Bound states of a network with four attractive vertices and four leads

The wires are BE, DF, EH, FI, GH, GJ, IK of length 1; AB, AC, AD, DG, IL of length 2. Half-infinite leads start at D, F, G and H. A continuous ψ has the energy ∫ψ′² + Σαψ(vertex)², with α = −1 at F; α = −1/2 at D, J and K; α = 0 at I and L; α = 1 at B, G and H; α = 3 at A, C and E. Count the levels λ = −κ² below the continuum, and bound them.

Bounds on λ and κ are rounded outwards (lower ones down, upper ones up), and for the supersolution κ coth κℓ is rounded down and κ/sinh κℓ up. Percentages and factors come from the printed bounds, and are rounded up.

For given vertex values, named after the vertices, the least energy is approached with ψ linear on the wires and nearly constant on the leads:

9A²/2 + 5B²/2 + 7C²/2 + 3D²/2 + 5E² + F² + 7G²/2 + 3H² + 5I²/2 + J²/2 + K²/2 + L²/2 − AB − AC − AD − 2BE − 2DF − DG − 2EH − 2FI − 2GH − 2GJ − 2IK − IL
= (7/2)(C − A/7)² + (1/2)(J − 2G)² + (1/2)(K − 2I)² + (1/2)(L − I)² + (31/7)(A − 7B/62 − 7D/62)² + (303/124)(B − 7D/303 − 124E/303)² + (1391/303)(E − 7D/1391 − 303H/1391)² + (F − D − I)² − (I + D)² + (2006/1391)(D − 1391G/4012 − 7H/2006)² + (10645/8024)(G − 8038H/10645)² + (21564/10645)H².

With one negative square, there is exactly one negative level.

Cutting every wire at its midpoint lowers all levels, and forcing ψ = 0 at a vertex's neighbours raises the lowest. Either way, each attractive vertex is left at the centre of a star, whose κ solves one equation.

vertex | cut star | pinned star
D | κ[1 + tanh(κ/2) + 2 tanh(κ)] = 1/2, κ ≤ 0.292 | unbound: Σ1/ℓ = 2 ≥ 1/2
F | κ[1 + 2 tanh(κ/2)] = 1, κ ≤ 0.624 | unbound: Σ1/ℓ = 2 ≥ 1
J, K | κ[tanh(κ/2)] = 1/2, κ ≤ 1.044 | unbound: Σ1/ℓ = 1 ≥ 1/2

So λ₁ ≥ −1.09. No pinned star binds, though the network does.

For given vertex values, the least energy plus κ²∫ψ² is a quadratic form. Its matrix Q has the diagonal α + κ×(leads) + Σκ coth κℓ and the off-diagonals −κ/sinh κℓ. At κ = 0.46, (κ coth κℓ, κ/sinh κℓ) is (1.069, 0.966) for ℓ = 1; (0.633, 0.436) for ℓ = 2. Rounded down and applied to (3, 1, 1, 23, 1, 51, 5, 2, 60, 9, 102, 42), Q gives

A: 4.899×3 − 0.436×(1 + 1 + 23) = 3.797
B: 2.702×1 − 0.436×3 − 0.966×1 = 0.428
C: 3.633×1 − 0.436×3 = 2.325
D: 2.295×23 − 0.436×(3 + 5) − 0.966×51 = 0.031
E: 5.138×1 − 0.966×(1 + 2) = 2.24
F: 1.598×51 − 0.966×(23 + 60) = 1.32
G: 4.231×5 − 0.436×23 − 0.966×(2 + 9) = 0.501
H: 3.598×2 − 0.966×(1 + 5) = 1.4
I: 2.771×60 − 0.966×(51 + 102) − 0.436×42 = 0.15
J: 0.569×9 − 0.966×5 = 0.291
K: 0.569×102 − 0.966×60 = 0.078
L: 0.633×42 − 0.436×60 = 0.426

Such a positive vector with no negative row (a supersolution) makes Q positive semidefinite, so λ₁ ≥ −0.2116. In general Q has one negative pivot for each level below −κ². Take the pivots from A to L.

At κ = 0.452 they are 4.89, 2.66, 3.59, 2.24, 4.78, 1.17, 4.10, 3.16, 1.96, 0.322, 0.089, 0.00058, and at 0.451 the negative one is L's −0.0097, so −0.20431 ≤ λ₁ ≤ −0.20340.

Against that upper bound, κ² of the deepest cut star overstates the binding energy by at most a factor of 5.4, and the supersolution, with κ set just above the numerical ground state's, overstates it by at most 4.1%.

With R the inverse of the zero-energy form's matrix, changing one α by −1/Rᵥᵥ makes that form singular, and a level passes through zero.

vertex | α | Rᵥᵥ | the count becomes
A | 3 | 0.2428 | 2 for α < about −1.12
B | 1 | 270/599 | 2 for α < −329/270 ≈ −1.22
C | 3 | 0.2907 | 2 for α < about −0.440
D | −1/2 | 0.8188 | 2 for α < about −1.72
E | 3 | 0.2416 | 2 for α < about −1.14
F | −1 | 0 | 1 for every α
G | 1 | 1.0352 | 2 for α < about 0.0340
H | 1 | 0.4936 | 2 for α < about −1.03
I | 0 | −0.1812 | 0 for α ≥ about 5.52
J | −1/2 | 6.141 | 2 for α < about −0.663
K | −1/2 | 1.275 | 2 for α < about −1.28
L | 0 | 1.819 | 2 for α < about −0.550